An off-centre donor in a parabolic dot and a magnetic field

The confinement has ω_x = 1, ω_y = 1 and ω_z = 1, and B = 1 lies along z. In effective atomic units and without spin, H = ½(p + A)² + ½x² + ½y² + ½(z − 1)² − 1/r, with A = (−½y, ½x, 0). Enclose E, the lowest level with L_z = m = −1, in the 3D continuum.

Bounds, including intermediate ones, are rounded outwards (lower ones down, upper ones up). Gaps and percentages come from the printed numbers.

In this sector H = H₀ − 1/r with H₀ = ½p² + 0.625ρ² + ½z² − z, where ρ² = x² + y². Its transverse frequency is 1.118. Its spectrum in the sector starts at E₀ = 2·1.118 + 0.5·1 − 0.5 ≈ 2.236.

Dropping the harmonic terms leaves the Coulomb level n = 2, so E ≥ −1/8 − 0.5. By the diamagnetic inequality, 0.275(p + A)² − 1/r ≥ −0.5/0.55. The rest of H is at least 1.5255, so E ≥ 0.6164. The tangent 0.625ρ² ≥ 1.0473 − 0.43875/ρ² turns |m| = 1 into 0.35 and n into 1.35, so dropping the well in z, E ≥ 0.2729. Giving 0.135p² to the attraction puts its level n = 2 at −0.125/0.27. Then H₀ − 0.135p² starts at 2.73607·√0.73 − 0.5 ≥ 1.8376. Together, E ≥ 1.3746. From above, the trial function r e^(−λr) with nℓ = 2p has ⟨H⟩ = 0.5λ² − 0.5λ + 4.5/λ², and λ = 1.9 gives E ≤ 2.1016.

To prove E ≥ ε, show that H − ε has no negative eigenvalue. For a share t of the kinetic energy, write H − ε = [t(p² + λ²)/2 − 1/r] + W. The bracket is diagonal in the Sturmians, which are Coulomb functions with the common exponent λ and ⟨1/r⟩ = 1. Its entries are tλn − 1, with n = radial nodes + ℓ + 1, so only the first few are negative. If W ≥ 0, then W ≥ WP(PWP)⁻¹PW for any projector P (Aronszajn), and with P on a few Sturmians that leaves a finite matrix. For one function φ, with w = ⟨s, Wφ⟩ on each Sturmian s, the determinant changes sign, so that one negative eigenvalue is lifted, if ⟨φ, Wφ⟩ + Σw²/(tλn − 1) < 0. Sturmians left out of a table have w = 0.

Take t = 0.191, λ = 2.2 and ε = 1.498. Then H₀ − 0.0955p² starts at 2.7361·√0.809 − 0.5 ≥ 1.9609. That is at least ε + tλ²/2 = 1.96022, so W ≥ 0. For the single Sturmian φ with nℓ = 2p,
  Wφ = [3.5596/r − 3.918 + 0.625ρ² + ½z² − z]φ.
The table has each operator's element between s and φ at λ = 1. By scaling, w is their sum with the weights −3.918/2.2 ≈ −1.7809, 0.625/2.2³ ≈ 0.058696, 0.5/2.2³ ≈ 0.046957 and −1/2.2² ≈ −0.20661, plus 3.5596 for s = φ.
s (nℓ) | overlap | ρ² | z² | z | w | tλn − 1 | w²/(tλn − 1)
2p | 2 | 12 | 3 | 0 | 0.8430 | −0.1596 | −4.453
3p | −1 | −18 | −9/2 | 0 | 0.5131 | 0.2606 | 1.010
3d | 0 | 0 | 0 | 3 | −0.6198 | 0.2606 | 1.474
4p | 0 | 18√10/5 | 9√10/10 | 0 | 0.8018 | 0.6808 | 0.9443
4d | 0 | 0 | 0 | −√6/2 | 0.2530 | 0.6808 | 0.09402
4f | 0 | −8√15/5 | 8√15/5 | 0 | −0.07274 | 0.6808 | 0.0078
5p | 0 | −6√5/5 | −3√5/10 | 0 | −0.1890 | 1.101 | 0.03244
5f | 0 | 2√30/5 | −2√30/5 | 0 | 0.02572 | 1.101 | 6.0e-4
The last column and ⟨φ, Wφ⟩ = 0.8430 add up to −0.047 < 0. That lifts the bracket's only negative entry, so E ≥ 1.498.

Now P takes all Sturmians with n ≤ N. The upper bound is Rayleigh–Ritz's in the same shells, with its own λ, and both are checked in interval arithmetic.
N | functions | λ | t | lower | upper | gap/binding | seconds, given λ
2 | 1 | 2.2 | 0.191 | 1.498 | 2.11 | 0.88 | 0.02
3 | 3 | 2.9 | 0.1273 | 1.520 | 1.75 | 0.33 | 0.03
4 | 6 | 2.3 | 0.1725 | 1.5321 | 1.611 | 0.11 | 0.04
6 | 15 | 3 | 0.1178 | 1.5397 | 1.5472 | 0.011 | 0.03
8 | 28 | 3 | 0.1176 | 1.54093 | 1.54152 | 8.5e-4 | 0.04
11 | 55 | 3 | 0.1175 | 1.540963 | 1.5410534 | 1.3e-4 | 0.04
15 | 105 | 5 | 0.05005 | 1.54104716 | 1.54104758 | 6.0e-7 | 0.1
With E₀ ≈ 2.236067977, the binding energy obeys 0.69502039 ≤ E₀ − E ≤ 0.69502082, and relative gaps use its lower end. The earlier lower bounds fall short of the best upper one by 312% (free atom), 133% (diamagnetic inequality), 182% (tangent), 24% (shared kinetic energy) and 6.2% (one-function projection). For a host like CdTe (mass 0.1, permittivity 10) the energy unit is 27.2 meV, so this level lies about 18.9 meV below E₀ at 23.5 T.

Keeping only the lowest angular momenta, at N = 11 and the same λ, with t searched afresh:
max ℓ | its weight in ψ at N = 15 (uncertified) | lower | upper
1 | 0.7153 | 1.496 | 1.92
2 | 0.2341 | 1.5366 | 1.632
3 | 0.0437 | 1.5404 | 1.560
4 | 0.0061 | 1.54095 | 1.5440
5 | 7.0e-4 | 1.540956 | 1.54143

The best Ritz function's moments (uncertified), with the first trial's in brackets, are ⟨1/r⟩ ≈ 0.743 (0.950), ⟨ρ²⟩ ≈ 1.60 (1.66), ⟨z²⟩ ≈ 1.07 (0.416) and ⟨z⟩ ≈ 0.773 (0).

Other levels, bounded the same way:
sector | level | lower | upper | level − E ≥ | ≤
m = 0 | 1 | 0.53617 | 0.53618 | −1.00488 | −1.00486
m = −2 | 1 | 2.28641 | 2.28643 | 0.74536 | 0.74539
m = −3 | 1 | 2.97678 | 2.97679 | 1.43573 | 1.43575

Varying a factor on the confining frequencies:
factor | E₀ | binding at least | at most
0.3 | 0.8162 | 0.55042 | 0.55043
0.7 | 1.570 | 0.64022 | 0.64023
1 | 2.236 | 0.69502 | 0.69503
1.4 | 3.173 | 0.75085 | 0.75086